Bounds on LiH₆⁷⁺ (centred octahedron, R = 3 bohr) carried over from other molecules

Two electrons move in the continuum around fixed nuclei: H(1) and H(2) are the poles of a regular octahedron and H(3), H(4), H(5) and H(6) go round its equator, all at a distance R from Li at its centre, where R = 3. In atomic units Ĥ = h₁ + h₂ + 1/r₁₂, with h = −∇²/2 − 3/r_Li − 1/r_H(1) − 1/r_H(2) − 1/r_H(3) − 1/r_H(4) − 1/r_H(5) − 1/r_H(6). Energies omit the nuclear repulsion, 6·3/3 + 12·1/4.243 + 3·1/6 ≈ 9.328. The point group is Oh, with Li at (0, 0, 0) and H(1) at (0, 3.00, 0) and the others placed by symmetry. How well do certified results for other charges and sizes bound the energy E of its lowest singlet and triplet, with no new integral?

Bounds are rounded outwards (lower ones down, upper ones up), with L/κ and its weighted sum rounded down and the cost of missing charge up. Percentages come from the printed numbers.

Let another molecule have the certified lower bound L, and fit on some of these centres when enlarged κ times. Scaling gives κT − ΣZ/r + 1/r₁₂ ≥ L/κ with its charges Z, where T is the kinetic energy. Averaging over equivalent placings shares those charges out. From a library of solved molecules of comparable charge and size, a linear program picks some, with weights w that use no more repulsion than Ĥ has (Σw ≤ 1), and leave a share t = 1 − Σwκ ≥ 0 of T. If charges totalling z are missing once w is rounded down, they and tT are bounded like a hydrogenic atom, which costs z²/t for singlets and 5z²/(8t) for triplets. Then E is at least Σ wL/κ less that cost. Each row names a molecule, its charges and the centres that it is put on, and κ is the first two centres' distance here over that in the molecule (rounded up if irrational).

singlets of diatomics | L | κ | Z at Li | Z at H(1) | L/κ | w
N₂¹²⁺ (7, 7) on Li, H(1) | −57.682 | 3/1.5 = 2 | 7 | 7/6 | −28.841 | 0.318
weighted sum |  | 0.636 | 2.226 | 0.371 | −9.1715 | 0.318

With z = 0.774 + 6·0.629 and t = 0.364, E ≥ −9.1715 − 56.8251 = −65.9966.

singlets of up to five centres | L | κ | Z at Li | Z at H(1) | L/κ | w
He₄H⁷⁺ (1, 2, 2, 2, 2) on Li, H(1), H(3), H(2), H(5) | −7.796 | 3/2.5 = 1.2 | 1 | 4/3 | −6.497 | 0.646
weighted sum |  | 0.7752 | 0.646 | 323/375 | −4.1971 | 0.646

With z = 2.354 + 6·52/375 and t = 0.2248, E ≥ −4.1971 − 45.1539 = −49.3510.

singlets of up to seven centres | L | κ | Z at Li | Z at H(1) | L/κ | w
BeH₆⁸⁺ (1, 4, 1, 1, 1, 1, 1) on Li, H(1), H(2), H(3), H(4), H(5), H(6) | −17.124 | 3/2.5 = 1.2 | 1 | 1.5 | −14.270 | 0.476
BeH₆⁸⁺ (4, 1, 1, 1, 1, 1, 1) on Li, H(1), H(2), H(3), H(4), H(5), H(6) | −18.456 | 3/2.5 = 1.2 | 4 | 1 | −15.380 | 0.284
weighted sum |  | 0.912 | 1.612 | 0.998 | −11.1605 | 0.76

With z = 1.388 + 6·0.002 and t = 0.088, E ≥ −11.1605 − 22.2728 = −33.4333. From above, the library's best singlet trial function for this shape, that of BeH₆⁸⁺ (4, 1, 1, 1, 1, 1, 1) on Li, H(1), H(2), H(3), H(4), H(5), H(6), with κ = 1.2, has T ≤ 13.656, 1/r₁₂ ≤ 2.191 and Σ1/r ≥ 7.375 at Li and 0.800 at H(1)/H(2)/H(3)/H(4)/H(5)/H(6), so E ≤ 13.656/1.2² + (2.191 − 3·7.375 − 6·0.800)/1.2 ≤ −11.128.

triplets of diatomics | L | κ | Z at Li | Z at H(1) | L/κ | w
N₂¹²⁺ (7, 7) on Li, H(1) | −57.681 | 3/1.5 = 2 | 7 | 7/6 | −28.841 | 0.31
weighted sum |  | 0.62 | 2.17 | 217/600 | −8.9408 | 0.31

With z = 0.83 + 6·383/600 and t = 0.38, E ≥ −8.9408 − 35.7165 = −44.6573.

triplets of up to five centres | L | κ | Z at Li | Z at H(1) | L/κ | w
He₄H⁷⁺ (1, 2, 2, 2, 2) on Li, H(1), H(3), H(2), H(5) | −7.764 | 3/2.5 = 1.2 | 1 | 4/3 | −6.470 | 0.64
weighted sum |  | 0.768 | 0.64 | 64/75 | −4.1408 | 0.64

With z = 2.36 + 6·11/75 and t = 0.232, E ≥ −4.1408 − 28.2802 = −32.4210.

triplets of up to seven centres | L | κ | Z at Li | Z at H(1) | L/κ | w
BeH₆⁸⁺ (1, 4, 1, 1, 1, 1, 1) on Li, H(1), H(2), H(3), H(4), H(5), H(6) | −13.459 | 3/2.5 = 1.2 | 1 | 1.5 | −11.216 | 0.476
BeH₆⁸⁺ (4, 1, 1, 1, 1, 1, 1) on Li, H(1), H(2), H(3), H(4), H(5), H(6) | −14.094 | 3/2.5 = 1.2 | 4 | 1 | −11.745 | 0.284
weighted sum |  | 0.912 | 1.612 | 0.998 | −8.6744 | 0.76

With z = 1.388 + 6·0.002 and t = 0.088, E ≥ −8.6744 − 13.9205 = −22.5949. From above, the library's best triplet trial function for this shape, that of BeH₆⁸⁺ (4, 1, 1, 1, 1, 1, 1) on Li, H(1), H(2), H(3), H(4), H(5), H(6), with κ = 1.2, has T ≤ 9.421, 1/r₁₂ ≤ 0.668 and Σ1/r ≥ 4.833 at Li and 0.807 at H(1)/H(2)/H(3)/H(4)/H(5)/H(6), so E ≤ 9.421/1.2² + (0.668 − 3·4.833 − 6·0.807)/1.2 ≤ −9.018.

Solving this system directly shows the losses. In brackets is each bound's distance from the direct upper bound, relative to the ionization energy (the ion's ground energy, from a separate trial function, less this level's upper bound: −6.500 + 11.279 = 4.779 for ¹A₁g, −6.500 + 9.105 = 2.605 for ³A₁g):

spin | direct enclosure | direct, without electron repulsion | carried lower bounds | carried upper bound
singlet | [−11.280594, −11.279964] | −13.002 (36%) | −65.9966 (1145%), −49.3510 (797%), −33.4333 (464%) | −11.128 (3.2%)
triplet | [−9.112, −9.1058] | −9.635 (20%) | −44.6573 (1365%), −32.4210 (895%), −22.5949 (518%) | −9.018 (3.4%)